Three-index conditions on a few orbitals: BCl₂, (9e, 8o)

The model geometry is C2v, with these bond lengths in Å: each B–Cl 1.73. Angle: Cl1–B–Cl2 125°. H is the Coulomb Hamiltonian of 9 electrons in the 8 natural orbitals of a ²A₁ CASSCF/cc-pVDZ solution, with 15 inner orbitals (6 a₁, 2 a₂, 1 b₁, 6 b₂) kept full. This finite model is defined by its integrals in double precision, and its lower bounds say nothing about the continuum.

Orbitals (C2v labels; main atomic weights):
1 (a₁): in-plane π(B–Cl); Cl 3p 89%, B 2p 9%
2 (b₁): π(B–Cl); Cl 3p 83%, B 2p 16%
3 (b₂): σ(B–Cl); Cl 3p 73%, B 2p 25%
4 (a₁): σ(B–Cl); Cl 3p 68%, B 2s 26%
5 (a₁): on B; B 2p 54%, B 2s 34%
6 (a₁): σ*(B–Cl); Cl 3p 28%, B 2s 27%, B 2p 23%, non-valence 14%
7 (b₁): π*(B–Cl); B 2p 76%, Cl 3p 16%
8 (b₂): σ*(B–Cl); B 2p 44%, Cl 3p 24%, non-valence 23%

The determinant Φ with occupations |22221000⟩ and unpaired spins up lies at −943.7115 hartree. E is H's lowest doublet eigenvalue, in millihartree (mEh) from there, and −E will be called the correlation energy. On which orbitals must T1 and T2′ be imposed to mend the DQG lower bound?

Energy bounds are rounded outwards (lower ones down, upper ones up). The gaps and percentages that follow come from the printed numbers.

⟨H⟩ is linear in the one- and two-electron density matrices (the moments), so its minimum under conditions that every state obeys is a lower bound, here certified in interval arithmetic. The minimizing moments are called the optimum. With annihilators a, occupations n = a†a and their total N, ⟨B†B⟩ ≥ 0 for any linear combination B of monomials aa (D), a†a† (Q) or a†a (G). For aaa (T1) or a†aa (T2), the three-electron terms cancel in ⟨B†B + BB†⟩ ≥ 0. T2′ is ⟨B†B + CC†⟩ ≥ 0, where C is of type a†aa and B adds single annihilators to it. With S_z = S = 1/2, the sum rules are ⟨X(N↑ − 5)⟩ = ⟨X(N↓ − 4)⟩ = ⟨XS₊⟩ = 0 for X = 1 or a†a.

Full CI (616 ²A₁ functions) gives a state Ψ with the leading weights |22221000⟩ 0.970, |22111101⟩ 0.0051, |21211110⟩ 0.0036, |21121011⟩ 0.0035, |22201200⟩ 0.0025, |22021002⟩ 0.0021 and occupations 1.996, 1.985, 1.981, 1.979, 1.002, 0.020, 0.019, 0.017. Ψ proves E ≤ −43.4599 and is numerically exact, so a lower bound's gap to that is its own slack. DQG gives E ≥ −48.56 in 0.9 s, a gap of 5.1001 mEh, or 12% of the correlation energy.

Restricted to k orbitals, T1 and T2′ are matrices with one row for each operator, or C(2k,3) + 2k C(2k,2) + 2k rows. The DQG optimum, with (uncertified) occupations 1.994, 1.981, 1.979, 1.977, 1.000, 0.023, 0.026, 0.019, violates them by over 10⁻⁵ on 1 of the 28 pairs, 20 of the 56 triples and 53 of the 70 quadruples of orbitals. An eigenvalue is the least value of a condition's mean square over B with coefficients of norm 1. Each line below adds the conditions on one of the most violated sets to DQG, or on all sets of a size at once, as separate matrices.
orbitals | rows | lowest eigenvalue | E ≥ | DQG gap closed
{2,7} | 32 | −0.00032 | −48.56 | 0%
{4,5,6} | 116 | −0.0021 | −48.42 | 2.7%
{2,5,7} | 116 | −0.0020 | −48.49 | 1.4%
{2,4,7} | 116 | −0.0017 | −48.51 | 1.0%
{1,4,5,6} | 288 | −0.0030 | −48.08 | 9.4%
{2,4,5,7} | 288 | −0.0030 | −48.22 | 6.7%
{2,4,6,7} | 288 | −0.0025 | −48.31 | 4.9%
{4,5,6,8} | 288 | −0.0024 | −48.37 | 3.7%
all pairs | 896 | – | −48.56 | 0%
all triples | 6496 | – | −48.30 | 5.1%

Now grow the best of those quadruples, 1 [in-plane π(B–Cl)], 4 [σ(B–Cl)], 5 [on B] and 6 [σ*(B–Cl)], by adding each time the orbital that exposes the lowest eigenvalue. The DQG optimum violates T1 on the set. Take B₁ = a₆↓a₅↑a₁↓, B₂ = a₆↓a₄↑a₁↓ and B₃ = a₅↓a₄↑a₁↓ (braces are anticommutators).
rounded mean of | Ψ | DQG
{B₁†, B₁} = n₁↓n₅↑n₆↓ + (1−n₁↓)(1−n₅↑)(1−n₆↓) = 1 − n₁↓ − n₅↑ − n₆↓ + n₁↓n₅↑ + n₁↓n₆↓ + n₅↑n₆↓ | 0.00879 | 0.00784
{B₂†, B₂} = n₁↓n₄↑n₆↓ + (1−n₁↓)(1−n₄↑)(1−n₆↓) | 0.00596 | 0.00433
{B₃†, B₃} = n₁↓n₄↑n₅↓ + (1−n₁↓)(1−n₄↑)(1−n₅↓) | 0.00207 | 0.00283
{B₁†, B₂} = [n₁↓n₆↓ − (1−n₁↓)(1−n₆↓)]a†₅↑a₄↑ = −(1 − n₁↓ − n₆↓)a†₅↑a₄↑ | 0.00121 | 0.00236
{B₁†, B₃} = [n₁↓ + (1−n₁↓)]a†₅↑a†₆↓a₅↓a₄↑ = a†₅↑a†₆↓a₅↓a₄↑ | −0.00023 | −0.00059
{B₂†, B₃} = [n₁↓n₄↑ − (1−n₁↓)(1−n₄↑)]a†₆↓a₅↓ = −(1 − n₁↓ − n₄↑)a†₆↓a₅↓ | 0.00259 | 0.00351
For B = B₁ − 2B₂ + 2B₃, the last column gives ⟨B†B + BB†⟩ = 0.00784 + 4×0.00433 + 4×0.00283 − 4×0.00236 − 4×0.00059 − 8×0.00351 = −0.00340, against 0.01443 in Ψ.
The DQG optimum violates T2′ on the set. Take B₁ = a†₅↑a₆↓a₄↓ and B₂ = a†₄↑a₆↓a₄↓.
rounded mean of | Ψ | DQG
{B₁†, B₁} = n₄↓(1−n₅↑)n₆↓ + (1−n₄↓)n₅↑(1−n₆↓) = n₅↑ − n₄↓n₅↑ + n₄↓n₆↓ − n₅↑n₆↓ | 0.0037 | 0.0022
{B₂†, B₂} = (1−n₄↑)n₄↓n₆↓ + n₄↑(1−n₄↓)(1−n₆↓) | 0.0035 | 0.0005
{B₁†, B₂} = −[n₄↓n₆↓ − (1−n₄↓)(1−n₆↓)]a†₄↑a₅↑ = (1 − n₄↓ − n₆↓)a†₄↑a₅↑ | −0.0014 | −0.0023
In the last column the cross term's size exceeds the Cauchy–Schwarz limit √(0.0022×0.0005) = 0.0010. For B = B₁ + B₂, ⟨B†B + BB†⟩ = 0.0022 + 0.0005 − 2×0.0023 = −0.0019, against 0.0044 in Ψ. With 288 rows on {1,4,5,6} (1 s), E ≥ −48.08: 9.4% of the DQG gap is closed.

Adding orbital 2, 3, 7 or 8 would expose an eigenvalue of −0.0012, −0.0016, −0.0017 or −0.0015, so 7 [π*(B–Cl)] is next. The previous optimum violates T1 on the enlarged set. Take B₁ = a₅↑a₄↓a₄↑, B₂ = a₇↓a₇↑a₄↑ and B₃ = a₆↓a₆↑a₄↑.
rounded mean of | Ψ | optimum
{B₁†, B₁} = n₄↑n₄↓n₅↑ + (1−n₄↑)(1−n₄↓)(1−n₅↑) = 1 − n₄↑ − n₄↓ − n₅↑ + n₄↑n₄↓ + n₄↑n₅↑ + n₄↓n₅↑ | 0.98187 | 0.98292
{B₂†, B₂} = n₄↑n₇↑n₇↓ + (1−n₄↑)(1−n₇↑)(1−n₇↓) | 0.00936 | 0.00749
{B₃†, B₃} = n₄↑n₆↑n₆↓ + (1−n₄↑)(1−n₆↑)(1−n₆↓) | 0.00389 | 0.00330
{B₁†, B₂} = [n₄↑ + (1−n₄↑)]a†₄↓a†₅↑a₇↓a₇↑ = a†₄↓a†₅↑a₇↓a₇↑ | 0.02845 | 0.03399
{B₁†, B₃} = [n₄↑ + (1−n₄↑)]a†₄↓a†₅↑a₆↓a₆↑ = a†₄↓a†₅↑a₆↓a₆↑ | −0.01945 | −0.03085
{B₂†, B₃} = [n₄↑ + (1−n₄↑)]a†₇↑a†₇↓a₆↓a₆↑ = a†₇↑a†₇↓a₆↓a₆↑ | 0.00183 | 0.00294
For B = B₁ − 11B₂ + 17B₃, the last column gives ⟨B†B + BB†⟩ = 0.98292 + 121×0.00749 + 289×0.00330 − 22×0.03399 − 34×0.03085 − 374×0.00294 = −0.05333, against 1.26702 in Ψ. With 580 rows on {1,4,5,6,7} (1.9 s), E ≥ −47.88: 13% of the DQG gap is closed.

Adding orbital 2, 3 or 8 would expose an eigenvalue of −0.0044, −0.0027 or −0.0014, so 2 [π(B–Cl)] is next. The previous optimum violates T1 on the enlarged set. For B = a₇↓a₄↑a₂↓, {B†, B} = n₂↓n₄↑n₇↓ + (1−n₂↓)(1−n₄↑)(1−n₇↓) = 1 − n₂↓ − n₄↑ − n₇↓ + n₂↓n₄↑ + n₂↓n₇↓ + n₄↑n₇↓ has the mean 0.0012 in Ψ, but −0.0012 in that optimum.
The previous optimum violates T2′ on the enlarged set. Take B₁ = a†₅↑a₇↓a₅↓ and B₂ = a†₇↑a₇↓a₂↓.
rounded mean of | Ψ | optimum
{B₁†, B₁} = (1−n₅↑)n₅↓n₇↓ + n₅↑(1−n₅↓)(1−n₇↓) = n₅↑ − n₅↑n₅↓ − n₅↑n₇↓ + n₅↓n₇↓ | 0.9865 | 0.9857
{B₂†, B₂} = n₂↓(1−n₇↑)n₇↓ + (1−n₂↓)n₇↑(1−n₇↓) | 0.0010 | −0.0004
{B₁†, B₂} = −[n₇↓ + (1−n₇↓)]a†₅↓a†₇↑a₅↑a₂↓ = −a†₅↓a†₇↑a₅↑a₂↓ | 0.0268 | 0.0377
The last column's −0.0004 for B₂ is already impossible, and the cross term makes it worse. For B = B₁ − 16B₂, ⟨B†B + BB†⟩ = 0.9857 − 256×0.0004 − 32×0.0377 = −0.3231, against 0.3849 in Ψ. With 1,024 rows on {1,2,4,5,6,7} (2.5 s), E ≥ −46.65: 37% of the DQG gap is closed.

Adding orbital 3 or 8 would expose an eigenvalue of −0.0030 or −0.0016, so 3 [σ(B–Cl)] is next. The previous optimum violates T1 on the enlarged set. Take B₁ = a₆↑a₃↑a₁↑, B₂ = a₆↑a₅↑a₃↑ and B₃ = a₆↑a₄↑a₃↑.
rounded mean of | Ψ | optimum
{B₁†, B₁} = n₁↑n₃↑n₆↑ + (1−n₁↑)(1−n₃↑)(1−n₆↑) = 1 − n₁↑ − n₃↑ − n₆↑ + n₁↑n₃↑ + n₁↑n₆↑ + n₃↑n₆↑ | 0.00747 | 0.00665
{B₂†, B₂} = n₃↑n₅↑n₆↑ + (1−n₃↑)(1−n₅↑)(1−n₆↑) | 0.00679 | 0.00638
{B₃†, B₃} = n₃↑n₄↑n₆↑ + (1−n₃↑)(1−n₄↑)(1−n₆↑) | 0.00154 | 0.00187
{B₁†, B₂} = −[n₃↑n₆↑ − (1−n₃↑)(1−n₆↑)]a†₁↑a₅↑ = (1 − n₃↑ − n₆↑)a†₁↑a₅↑ | −0.00046 | −0.00030
{B₁†, B₃} = −[n₃↑n₆↑ − (1−n₃↑)(1−n₆↑)]a†₁↑a₄↑ = (1 − n₃↑ − n₆↑)a†₁↑a₄↑ | 0.00115 | 0.00156
{B₂†, B₃} = [n₃↑n₆↑ − (1−n₃↑)(1−n₆↑)]a†₅↑a₄↑ = −(1 − n₃↑ − n₆↑)a†₅↑a₄↑ | 0.00241 | 0.00350
For B = B₁ + 2B₂ − 3B₃, the last column gives ⟨B†B + BB†⟩ = 0.00665 + 4×0.00638 + 9×0.00187 − 4×0.00030 − 6×0.00156 − 12×0.00350 = −0.00356, against 0.01083 in Ψ.
The previous optimum violates T2′ on the enlarged set. Take B₁ = a†₄↓a₇↑a₃↓, B₂ = a†₃↑a₇↑a₄↑ and B₃ = a†₃↑a₇↑a₅↑.
rounded mean of | Ψ | optimum
{B₁†, B₁} = n₃↓(1−n₄↓)n₇↑ + (1−n₃↓)n₄↓(1−n₇↑) = n₄↓ − n₃↓n₄↓ + n₃↓n₇↑ − n₄↓n₇↑ | 0.01144 | 0.00995
{B₂†, B₂} = (1−n₃↑)n₄↑n₇↑ + n₃↑(1−n₄↑)(1−n₇↑) | 0.00818 | 0.00683
{B₃†, B₃} = (1−n₃↑)n₅↑n₇↑ + n₃↑(1−n₅↑)(1−n₇↑) | 0.00213 | 0.00216
{B₁†, B₂} = [n₇↑ + (1−n₇↑)]a†₃↑a†₃↓a₄↓a₄↑ = a†₃↑a†₃↓a₄↓a₄↑ | 0.00329 | 0.00364
{B₁†, B₃} = −[n₇↑ + (1−n₇↑)]a†₃↑a†₃↓a₅↑a₄↓ = −a†₃↑a†₃↓a₅↑a₄↓ | −0.00048 | 0.00051
{B₂†, B₃} = [(1−n₃↑)n₇↑ − n₃↑(1−n₇↑)]a†₄↑a₅↑ = −(n₃↑ − n₇↑)a†₄↑a₅↑ | −0.00243 | −0.00353
For B = B₁ − 2B₂ − 3B₃, the last column gives ⟨B†B + BB†⟩ = 0.00995 + 4×0.00683 + 9×0.00216 − 4×0.00364 − 6×0.00051 − 12×0.00353 = −0.00327, against 0.02389 in Ψ. With 1,652 rows on {1,2,3,4,5,6,7} (3.7 s), E ≥ −45.98: 51% of the DQG gap is closed.

Orbital 8 [σ*(B–Cl)] comes last. With 2,496 rows on {1,2,3,4,5,6,7,8} (8.3 s), E ≥ −43.5802: 98% of the DQG gap is closed, and 0.1203 mEh (0.28% of the correlation energy) is left.

So 7 of the 8 orbitals, with 66% of the rows, bring 52% of what all 8 gain.